A bulk donor with Rashba coupling, in an in-plane Zeeman field

In effective atomic units, H = ½p² + 0.2(σ_xp_y − σ_yp_x) − 0.05σ_x − 1/r, with Pauli matrices σ. Enclose E, the lowest level with even parity under x → −x combined with σ_x and even parity in z, in the 3D continuum.

Bounds are rounded outwards (lower ones down, upper ones up), and each ε up to which W ≥ 0 is proved is rounded down. Gaps and percentages come from the printed numbers.

Without the attraction, H₀ has the lowest band ½p² − √((0.2p_y − 0.05)² + (0.2p_x)²). At its minimum the spin lies along the field, and the energy is E₀ = −0.2²/2 − 0.05 = −0.07. Below, a label (m, spin) stands for its normalized projection on the mirror sector, so that m = 0 with ↑ has the spinor (|↑⟩ + |↓⟩)/√2.

Absorbing the coupling into a matrix gauge field costs at most (0.04 + 0.04)/2, so the diamagnetic inequality gives E ≥ −0.5 − 0.04 − 0.05 = −0.59. Giving 0.415p² to the attraction puts its lowest level in this sector, n = 1, at −0.5/0.83. Then the band of H₀ − 0.415p² starts at −0.2²/0.34 − 0.05 = −57/340. Together, E ≥ −0.7701. From above, the trial function e^(−λr) with nℓ, m, spin = 1s, 0, ↑ has ⟨H⟩ = 0.5λ² − λ − 0.05, and λ = 1 gives E ≤ −0.55.

To prove E ≥ ε, show that H − ε has no negative eigenvalue. For a share t of the kinetic energy, write H − ε = [t(p² + λ²)/2 − 1/r] + W. The bracket is diagonal in the Sturmians, which are Coulomb functions with the common exponent λ and ⟨1/r⟩ = 1. Its entries are tλn − 1, with n = radial nodes + ℓ + 1, so only the first few are negative. If W ≥ 0, then W ≥ WP(PWP)⁻¹PW for any projector P (Aronszajn), and with P on a few Sturmians that leaves a finite matrix. For one function φ, with w = ⟨s, Wφ⟩ on each Sturmian s, the determinant changes sign, so that one negative eigenvalue is lifted, if ⟨φ, Wφ⟩ + Σw²/(tλn − 1) < 0. Sturmians left out of a table have w = 0.

Take t = 0.84, λ = 1 and ε = −0.598. Then the band of H₀ − 0.42p² starts at −0.2²/0.32 − 0.05 = −0.175. That is at least ε + tλ²/2 = −0.178, so W ≥ 0. For the single Sturmian φ with nℓ, m, spin = 1s, 0, ↑,
  Wφ = [0.16/r + 0.098 + 0.2(σ_xp_y − σ_yp_x) − 0.05σ_x]φ.
The table has each operator's element between s and φ at λ = 1. By scaling, w is their sum with the weights 0.098, 0.2 and −0.05, plus 0.16 for s = φ.
s (nℓ, m, spin) | overlap | σ_xp_y − σ_yp_x | σ_x | w | tλn − 1 | w²/(tλn − 1)
1s, 0, ↑ | 1 | 0 | 1 | 0.2080 | −0.16 | −0.2704
2s, 0, ↑ | −√2/2 | 0 | −√2/2 | −0.03394 | 0.68 | 0.0017
2p, 1, ↓ | 0 | −1 | 0 | −0.2000 | 0.68 | 0.05882
The last column and ⟨φ, Wφ⟩ = 0.2080 add up to −0.0019 < 0. That lifts the bracket's only negative entry, so E ≥ −0.598.

A mixture φ = Σ c·s does better, at t = 0.83, λ = 1 and ε = −0.587. Then the band of H₀ − 0.415p² starts at −0.2²/0.34 − 0.05 = −57/340. That covers ε + tλ²/2 = −0.172. With ⟨X⟩ for ⟨s, Xφ⟩ at λ = 1,
  w = ⟨s, Wφ⟩ = 0.17·n·c + 0.087⟨1⟩ + 0.2⟨σ_xp_y − σ_yp_x⟩ − 0.05⟨σ_x⟩.
s (nℓ, m, spin) | c | ⟨1⟩ | ⟨σ_xp_y − σ_yp_x⟩ | ⟨σ_x⟩ | w | tλn − 1 | w²/(tλn − 1)
1s, 0, ↑ | 6 | 6.000 | −1.000 | 6.000 | 1.042 | −0.17 | −6.387
2s, 0, ↑ | 0 | −4.243 | 0 | −4.243 | −0.1570 | 0.66 | 0.037
2p, 1, ↑ | 0 | 0 | 0 | 2.000 | −0.1000 | 0.66 | 0.015
2p, 1, ↓ | 1 | 2.000 | −6.000 | 0 | −0.6860 | 0.66 | 0.7130
3s, 0, ↑ | 0 | 0 | 0.5774 | 0 | 0.1155 | 1.49 | 0.0090
3p, 1, ↑ | 0 | 0 | 0 | −1.000 | 0.05000 | 1.49 | 0.0017
3p, 1, ↓ | 0 | −1.000 | 0 | 0 | −0.08700 | 1.49 | 0.0051
3d, 0, ↑ | 0 | 0 | −0.8165 | 0 | −0.1633 | 1.49 | 0.018
Here Σ cw = 5.566 and the last column sums to −5.588. Their total is negative, so E ≥ −0.587.

Now P takes all Sturmians with n ≤ N. The upper bound is Rayleigh–Ritz's in the same shells, with its own λ, and both are checked in interval arithmetic.
N | functions | λ | t | lower | upper | gap/binding | seconds, given λ
1 | 1 | 1 | 0.84 | −0.597 | −0.550 | 0.091 | 0.009
2 | 4 | 1.1 | 0.75 | −0.58597 | −0.58510 | 0.0017 | 0.009
3 | 10 | 1.1 | 0.75 | −0.5857925 | −0.585772 | 4.0e-5 | 0.009
5 | 35 | 1.1 | 0.75 | −0.5857888123 | −0.5857888077 | 8.9e-9 | 0.01
The binding energy obeys 0.5157888077 ≤ E₀ − E ≤ 0.5157888123, and relative gaps use its lower end. The earlier lower bounds fall short of the best upper one by 0.82% (diamagnetic inequality), 36% (shared kinetic energy), 2.4% (one-function projection) and 0.23% (mixture).

Perturbation theory from −1/2 adds −0.05 at first order, and −0.04 (ℓ = 1) at second order. Its total, −0.59000, is below the best lower bound by 0.82% of the binding energy.

At N = 3 and λ = 1.1, a small t leaves more Sturmians with tλn < 1, and a large t makes W ≥ 0 fail sooner:
t | 1/(tλ) | W ≥ 0 is proved up to ε = | lower
0.08 | 11.4 | −0.1202 | none found
0.2 | 4.55 | −0.1960 | none found
0.4 | 2.27 | −0.3254 | −0.585839
0.75 | 1.21 | −0.5838 | −0.5857925
0.87 | 1.04 | −0.7302 | −0.731

The best Ritz function's moments (uncertified), with the first trial's in brackets, are ⟨1/r⟩ ≈ 1.01 (1.00), ⟨r⟩ ≈ 1.49 (1.50), ⟨σ_xp_y − σ_yp_x⟩ ≈ −0.349 (0) and ⟨σ_x⟩ ≈ 0.953 (1.00). The weights of ℓ = 0, 1 and 2 are 0.9416, 0.0578 and 5.7e-4.

Other levels, bounded the same way:
sector | level | lower | upper | level − E ≥ | ≤
odd mirror parity, even in z | 1 | −0.49277 | −0.49273 | 0.09301 | 0.09306
even mirror parity, odd in z | 1 | −0.20294 | −0.20293 | 0.38284 | 0.38286
odd mirror parity, odd in z | 1 | −0.14590 | −0.14588 | 0.43988 | 0.43991

The sector's lowest level of H + gσ_x is concave in g, and its slope is the mean ⟨σ_x⟩. So the chords between lower bounds at ±g and E ≤ −0.5857888077 enclose that mean.
g | lower at g | lower at −g | mean ≥ | ≤
0.01 | −0.5762724180 | −0.5953355040 | 0.9516 | 0.9547
0.002 | −0.5838830111 | −0.5876958240 | 0.95289 | 0.95351
0.0002 | −0.5855981773 | −0.5859794594 | 0.95315 | 0.95326